Weighted clusters for the spin-1/2 Heisenberg model in a field on the J₁–J₂–J₃ honeycomb lattice, J = (1, 1, 0.5), h = 2.5

Spins 1/2 sit on the infinite J₁–J₂–J₃ honeycomb lattice. Its 2D cell has two sites (A1, A2), and A2(−1,0) is A2 shifted by (−1,0) cells. Each cell's twelve bonds form three symmetry classes:
class 1, J₁ = 1: A1–A2, A1–A2(−1,0), A1–A2(0,−1) (first neighbours, making a connected net)
class 2, J₂ = 1: A1–A1(1,0), A1–A1(0,1), A1–A1(1,−1), A2–A2(1,0), A2–A2(0,1), A2–A2(1,−1) (second neighbours, making separate nets)
class 3, J₃ = 0.5: A1–A2(1,−1), A1–A2(−1,1), A1–A2(−1,−1) (third neighbours, making separate nets)
H = Σ J Sᵢ·Sⱼ − h Σ Sᶻᵢ counts each bond once, with h = 2.5 and ħ = 1. Bound the ground-state energy per site, e.

Bounds are rounded outwards (lower ones down, upper ones up), and a tiny safety margin can shift even round values. Unless stated otherwise, gaps and percentages come from the printed numbers.

Let c₁, c₂, c₃ be the means of ⟨S·S⟩ over each class and m that of ⟨Sᶻ⟩ over the sites. Then e = 1.5 c₁ + 3c₂ + 0.75 c₃ − 2.5 m. Let each bond take the field (5/21)|J| from each end. One bond splits by its total Sᶻ, with levels −0.75, 0.25, 1/84, 41/84 in classes 1 and 2; −0.375, 0.125, 1/168, 41/168 in class 3. Term by term, e ≥ −(9/2) × 0.75 − (3/2) × 0.375 = −3.9375.

Any state bounds e from above. These repeat a unit along the given cell vectors, perhaps with commuting or disjoint gates on top, so that interval arithmetic can evaluate them on the infinite lattice.
optimized unit | repeated by | e ≤
six unentangled spins | (1,1) (1,−2) | −0.6064
six spins with 36 commuting gates exp(−iθSᶻSᶻ), one a bond, in local axes | (1,1) (1,−2) | −0.7495
one 16-site and one 2-site cluster | (3,0) (0,3) | −0.7257
one 12-site cluster joined by three 4-site gates | (3,−3) (1,1) | −0.7615

For Anderson's cluster bound, spread one cell's total couplings, 3 for c₁, 6 for c₂, 1.5 for c₃ and −5 for m, over the matching terms in a cluster, to make an operator W. Averaged over its symmetry copies, ⟨W⟩ = 2e in the ground state, so e ≥ λ/2 for its lowest eigenvalue λ. The weights can be tuned, and other terms added with weights that cancel over equivalent places, since neither changes that average. These are six of 50 clusters tried with tuned weights, each the best trade-off of bound and simplicity in its size range, except V, picked as a weaker contrast:
I, A1 with four of its twelve neighbours: A1, A2(−1,0), A2(0,−1), A1(−1,0), A1(0,−1)
II, A1 with six of its twelve neighbours: A1, A2, A2(−1,0), A2(0,−1), A2(−1,−1), A1(−1,0), A1(0,−1)
III, a 5-site simplex with four of its 19 neighbours: A1, A2, A1(1,0), A2(0,−1), A2(1,−1), A1(1,−1), A1(0,1), A1(1,1), A1(−1,1)
IV, a square with eight of its 24 neighbours: A1, A1(1,0), A2(0,1), A2(−1,1), A2, A1(0,1), A1(1,−1), A2(−1,2), A2(1,0), A2(−1,0), A1(1,1), A1(−1,1)
V, a 6-site simplex with six of its 18 neighbours: A1, A2, A1(1,0), A2(0,−1), A1(1,−1), A2(1,−1), A1(0,1), A1(0,−1), A2(1,0), A2(−1,0), A1(2,−1), A2(1,−2)
VI, a square with ten of its 24 neighbours: A1, A1(1,0), A2(0,1), A2(−1,1), A2, A1(0,1), A2(1,0), A2(−1,0), A1(1,1), A1(−1,1), A2(0,−1), A1(0,2), A2(1,−1), A1(−1,2)

The table has certified lower bounds on e, with the number of free weights in brackets. The gap is from a row's best bound to the best trial state's energy, relative to that energy's magnitude, 0.7615.
cluster | sites | bonds by class | equal weights | tuned weights | added pair terms | added three-site terms | gap | seconds
I | 5 | 4+4+2 | −1.3751 | −1.1675 (5) | −1.1423 (11) | −1.1042 (24) | 45% | 0.2
II | 7 | 7+8+3 | −1.1923 | −1.0198 (12) | −1.0144 (28) | −0.9477 (72) | 24% | 0.7
III | 9 | 7+12+5 | −1.1732 | −0.9409 (16) | −0.9343 (44) | −0.9091 (149) | 19% | 6
IV | 12 | 11+18+8 | −1.1079 | −0.9094 (12) | −0.9043 (40) | −0.8806 (176) | 16% | 35
V | 12 | 12+18+9 | −1.0535 | −0.9219 (4) | −0.9162 (10) | −0.8973 (27) | 18% | 5
VI | 14 | 15+24+10 | −1.0044 | −0.8729 (15) | −0.8671 (53) | not run | 14% | 26
On VI, tuned weights close 54% of the gap from −1.0044 and added pair terms 2.4%.

Number the sites of IV from 1 to 12. Each row's terms share its weight evenly.
for | terms | equal weight | mean in a ground state of that W | tuned weight
c₁ | 1–5, 2–5, 3–6, 4–6 | 12/11 | −0.041 | 1.365
c₁ | 1–10, 2–9, 3–11, 4–12 | 12/11 | −0.074 | 0.806
c₁ | 5–6 | 3/11 | 0.109 | 0.542
c₁ | 9–11, 10–12 | 6/11 | 0.182 | 0.287
c₂ | 1–2, 3–4 | 2/3 | −0.536 | 0.869
c₂ | 1–6, 2–6, 3–5, 4–5 | 4/3 | −0.075 | 2.037
c₂ | 1–7, 2–7, 3–8, 4–8 | 4/3 | −0.022 | 0.859
c₂ | 1–12, 2–11, 3–9, 4–10 | 4/3 | −0.129 | 1.112
c₂ | 5–9, 5–10, 6–11, 6–12 | 4/3 | −0.388 | 1.123
c₃ | 1–4, 2–3 | 0.375 | −0.074 | 0.539
c₃ | 5–7, 6–8 | 0.375 | −0.232 | 0.102
c₃ | 5–11, 5–12, 6–9, 6–10 | 0.75 | −0.125 | 0.859
m | 1, 2, 3, 4 | −5/3 | 0.034 | −2.356
m | 5, 6 | −5/6 | −0.240 | −1.614
m | 7, 8 | −5/6 | 0.462 | −0.194
m | 9, 10, 11, 12 | −5/3 | 0.355 | −0.836
Equal weights let m be −0.240 on site 5 but 0.462 on the equivalent site 7. Tuning gives these two terms the weights −0.81 and −0.097, and both means become 0.147 in a mixture of the tuned W's lowest states. For total Sᶻ = 0, 1, 2, 3, 4, W's lowest levels are −1.8182, −1.8183, −1.8188, −1.7298, −1.5734, and no other sector goes below the least of them. With these rounded weights, interval Cholesky factorization proves W ≥ −1.8189, so e ≥ −0.9095. The table's −0.9094 comes from a separate certificate, with the weights tuned to seven decimals.

That optimum still tells apart operators that the lattice makes equivalent. Added terms equalize the sets (a), (b) and (c) in turn, each the best of up to four tried, using nine of the 28 further free weights.
set | added terms | mean just before its turn | weight
(a) | SˣSˣ + SʸSʸ on 1–3, 2–4 | 0.042 | 0.129
(a) | SˣSˣ + SʸSʸ on 1–9, 2–10, 3–12, 4–11 | 0.035 | −0.016
(a) | SˣSˣ + SʸSʸ on 7–9, 7–10, 8–11, 8–12 | 0.001 | −0.113
(b) | SˣSˣ + SʸSʸ on 1–5, 2–5, 3–6, 4–6 | −0.005 | 0.099
(b) | SˣSˣ + SʸSʸ on 1–10, 2–9, 3–11, 4–12 | −0.016 | −0.115
(b) | SˣSˣ + SʸSʸ on 5–6 | −0.015 | 0.028
(b) | SˣSˣ + SʸSʸ on 9–11, 10–12 | 0.013 | −0.012
(c) | SˣSˣ + SʸSʸ on 1–2, 3–4 | −0.134 | −0.305
(c) | SˣSˣ + SʸSʸ on 1–6, 2–6, 3–5, 4–5 | −0.135 | −0.758
(c) | SˣSˣ + SʸSʸ on 1–7, 2–7, 3–8, 4–8 | −0.123 | 0.431
(c) | SˣSˣ + SʸSʸ on 1–12, 2–11, 3–9, 4–10 | −0.122 | 0.274
(c) | SˣSˣ + SʸSʸ on 5–9, 5–10, 6–11, 6–12 | −0.124 | 0.358
The 16 earlier weights are now 1.258, 0.902, 0.502, 0.338, 1.049, 2.478, 0.603, 0.968, 0.902, 0.564, 0.049, 0.887, −2.41, −1.582, −0.159, −0.849. With this rounding, W ≥ −1.8104, so e ≥ −0.9052, a gain of 0.0043. With unrounded weights, the three steps bring 20%, 13% and 67% of the gain. The table's −0.9043 comes from a separate certificate, with all 40 free weights tuned to seven decimals.

The best lower bound is the table's entry for VI with added pair terms, whose certificate isn't printed. So −0.8671 ≤ e ≤ −0.7615, which is 0.1551 to 0.2607 below the unentangled state's −0.6064. Diagonalizing 16 sites with periods (3,−2) (1,2) gives an uncertified −0.7228, which the upper bound rules out for the infinite lattice.
uncertified mean | optimum of cluster VI | best trial state | difference × coefficient in e
c₁ | 0.0089 | 0.0018 | −0.0107
c₂ | −0.1624 | −0.1248 | 0.1128
c₃ | −0.0229 | 0.0359 | 0.0441
m | 0.1505 | 0.1667 | −0.0405
The last column adds up to 0.1057, which differs from cluster VI's gap of 0.1056 owing to rounding.

Retuning cluster IV, without added terms, at other values of h gives these bounds, beside its uncertified means:
h | e ≥ | c₁ | c₂ | c₃ | m
1 | −0.7759 | −0.04 | −0.23 | 0.003 | 0.04
1.5 | −0.8020 | −0.03 | −0.21 | −0.01 | 0.08
2 | −0.8470 | −0.01 | −0.20 | −0.03 | 0.10
3 | −0.9887 | 0.01 | −0.17 | 0.004 | 0.17
3.5 | −1.0759 | 0.02 | −0.14 | 0.02 | 0.20
4.5 | −1.3042 | 0.07 | −0.08 | 0.03 | 0.26
Used as a trial state at another h, the original ground state has energy e + (−m)(h − 2.5), which can't be below that row's bound. Since e ≤ −0.7615, h = 4.5 gives m ≤ (−1.3042 + 0.7615)/(−2) ≤ 0.272 and h = 1 gives m ≥ (−0.7759 + 0.7615)/1.5 ≥ −0.010.